Sharing out the kinetic energy in H₈⁷⁺ as a piece of the face-centred cubic lattice

Nuclei 1–8, each of charge 1, are fixed at (0,2,1), (1,2,0), (1,3,1), (2,0,1), (2,1,2), (2,2,1), (3,1,1) and (3,3,1), in units of 1.5/√2. An electron in ℝ³, at distances r₁, …, r₈ from them, has H = −½Δ − 1/r₁ − … − 1/r₈ in atomic units. How well do fragments of fewer than 8 nuclei bound its ground energy E from below?

Bounds are rounded outwards (lower ones down, upper ones up). Gaps, and the percentages of them closed, come from the printed bounds.

The point group C₂ makes the sites within {1,4}, {2,5} and {3,7} equivalent. The distances are
site | to 1 | to 2 | to 3 | to 4 | to 5 | to 6 | to 7 | to 8
1 | 0 | 1.5 | 1.5 | 3 | 2.60 | 2.12 | 3.35 | 3.35
2 | 1.5 | 0 | 1.5 | 2.60 | 2.60 | 1.5 | 2.60 | 2.60
3 | 1.5 | 1.5 | 0 | 3.35 | 2.60 | 1.5 | 3 | 2.12
6 | 2.12 | 1.5 | 1.5 | 2.12 | 1.5 | 0 | 1.5 | 1.5
8 | 3.35 | 2.60 | 2.12 | 3.35 | 2.60 | 1.5 | 2.12 | 0

If H is an average of Hamiltonians with charges on fewer sites, E is at least the average of their ground energies, since H's ground state is a trial state for each of these fragments. If each fragment's weight is shared among its images under C₂, it's enough to match the total charges 2 on {1,4}, 2 on {2,5}, 2 on {3,7}, 1 on {6} and 1 on {8}. Single atoms do best with charge 8 each and the weights 1/4, 1/4, 1/4, 1/8 and 1/8, which gives E ≥ −32. For more sites, a search with linear programs picks weights, and charges in steps of 0.5. Beyond pairs it skips some sets of sites, favouring the most spread out. Pairs are certified in spheroidal coordinates, larger fragments by Birman–Schwinger.

With nearest-neighbour pairs:
−½Δ − 4/r₁ − 4/r₂ (sites 1.5 apart) ≥ −10.86, weight 1/4
−½Δ − 4/r₁ − 4/r₃ (sites 1.5 apart) ≥ −10.86, weight 1/4
−½Δ − 4/r₂ − 4/r₃ (sites 1.5 apart) ≥ −10.86, weight 1/4
−½Δ − 4/r₆ − 4/r₈ (sites 1.5 apart) ≥ −10.86, weight 1/4
The charges add up: (1/4)(4) + (1/4)(4) = 2 on {1,4}; (1/4)(4) + (1/4)(4) = 2 on {2,5}; (1/4)(4) + (1/4)(4) = 2 on {3,7}; (1/4)(4) = 1 on {6}; (1/4)(4) = 1 on {8}. So E ≥ −(1/4)(10.86) − (1/4)(10.86) − (1/4)(10.86) − (1/4)(10.86) ≥ −10.86.

With all pairs:
−½Δ − 4/r₁ − 4/r₆ (sites 2.12 apart) ≥ −9.92, weight 1/4
−½Δ − 4/r₁ − 4/r₈ (sites 3.35 apart) ≥ −9.20, weight 1/4
−½Δ − 4/r₂ − 4/r₅ (sites 2.60 apart) ≥ −9.55, weight 1/4
−½Δ − 4/r₃ − 4/r₇ (sites 3 apart) ≥ −9.34, weight 1/4
The charges add up: (1/4)(4) + (1/4)(4) = 2 on {1,4}; (1/4)(8) = 2 on {2,5}; (1/4)(8) = 2 on {3,7}; (1/4)(4) = 1 on {6}; (1/4)(4) = 1 on {8}. So E ≥ −(1/4)(9.92) − (1/4)(9.20) − (1/4)(9.55) − (1/4)(9.34) ≥ −9.51.

With triples:
−½Δ − 2.5/r₁ − 2.5/r₄ − 2.5/r₆ (sites 3, 2.12, 2.12 apart) ≥ −5.59, weight 4/15
−½Δ − 3/r₁ − 3/r₄ − 3/r₆ ≥ −7.41, weight 1/9
−½Δ − 3/r₂ − 3/r₃ − 3/r₇ (sites 1.5, 2.60, 3 apart) ≥ −7.97, weight 2/9
−½Δ − 2.5/r₂ − 2.5/r₅ − 2.5/r₈ (sites 2.60, 2.60, 2.60 apart) ≥ −5.20, weight 4/15
−½Δ − 2.5/r₃ − 2.5/r₇ − 2.5/r₈ (sites 3, 2.12, 2.12 apart) ≥ −5.59, weight 2/15
The charges add up: (4/15)(5) + (1/9)(6) = 2 on {1,4}; (2/9)(3) + (4/15)(5) = 2 on {2,5}; (2/9)(6) + (2/15)(5) = 2 on {3,7}; (4/15)(2.5) + (1/9)(3) = 1 on {6}; (4/15)(2.5) + (2/15)(2.5) = 1 on {8}. So E ≥ −(4/15)(5.59) − (1/9)(7.41) − (2/9)(7.97) − (4/15)(5.20) − (2/15)(5.59) ≥ −6.22.

With quadruples:
−½Δ − 2/r₁ − 2/r₂ − 2/r₅ − 2/r₇ (sites 1.5, 2.60, 3.35, 2.60, 2.60, 1.5 apart) ≥ −5.25, weight 3/8
−½Δ − 2.5/r₁ − 2/r₆ − 2/r₇ − 1.5/r₈ (sites 2.12, 3.35, 3.35, 1.5, 1.5, 2.12 apart) ≥ −5.64, weight 1/2
−½Δ − 2/r₂ − 1.5/r₃ − 2/r₅ − 2/r₈ (sites 1.5, 2.60, 2.60, 2.60, 2.12, 2.60 apart) ≥ −4.81, weight 3/64
−½Δ − 2/r₂ − 2/r₃ − 2.5/r₅ − 2/r₈ ≥ −5.67, weight 1/16
−½Δ − 2/r₂ − 1.5/r₃ − 2/r₇ − 2/r₈ (sites 1.5, 2.60, 2.60, 3, 2.12, 2.12 apart) ≥ −4.82, weight 1/64
The charges add up: (3/8)(2) + (1/2)(2.5) = 2 on {1,4}; (3/8)(4) + (3/64)(4) + (1/16)(4.5) + (1/64)(2) = 2 on {2,5}; (3/8)(2) + (1/2)(2) + (3/64)(1.5) + (1/16)(2) + (1/64)(3.5) = 2 on {3,7}; (1/2)(2) = 1 on {6}; (1/2)(1.5) + (3/64)(2) + (1/16)(2) + (1/64)(2) = 1 on {8}. So E ≥ −(3/8)(5.25) − (1/2)(5.64) − (3/64)(4.81) − (1/16)(5.67) − (1/64)(4.82) ≥ −5.45.

All 8 nuclei together, with 9 Sturmian shells each, give −4.721 ≤ E ≤ −4.709 in 2.1 s. Gaps are measured from −4.709.
fragments | site sets tried | lower | gap/(−E) | previous gap closed | added time
atoms | 5 | −32 | 580% | – | –
nearest-neighbour pairs | 6 | −10.86 | 131% | 77% | 0.1 s
all pairs | 16 | −9.51 | 102% | 22% | 0.4 s
triples | 14 | −6.22 | 32% | 69% | 22 s
quadruples | 13 | −5.45 | 16% | 51% | 34 s

By weight, the chosen pairs are 2.77 apart, against 2.24 over all 28 pairs. Searching again without one pair and its equivalents takes −9.51 to −9.68 for {1,6}, −9.56 for {2,5}, −9.56 for {3,7} and −9.53 for {1,8}. The pair bound lets each fragment choose its own state, with these uncertified moments:
state | ⟨−½Δ⟩ | ⟨1/r⟩ at 1,4 | ⟨1/r⟩ at 2,5 | ⟨1/r⟩ at 3,7 | ⟨1/r⟩ at 6 | ⟨1/r⟩ at 8
{1,6}, charges 4, 4 | 7.84 | 2.22 | – | – | 2.22 | –
{1,8}, charges 4, 4 | 7.99 | 2.15 | – | – | – | 2.15
{2,5}, charges 4, 4 | 7.96 | – | 2.19 | – | – | –
{3,7}, charges 4, 4 | 7.99 | – | – | 2.17 | – | –
all 8 | 0.91 | 0.530 | 0.719 | 0.684 | 1.21 | 0.558
On average they pay 7.95 of kinetic energy for 17.5 of attraction, where the real state pays 0.91 for 5.6.

The nuclei repel by at least 13.77, so the −10.86 from nearest-neighbour pairs, unlike the atoms' bound, puts this geometry above −0.5, the energy of hydrogen and 7 distant bare nuclei.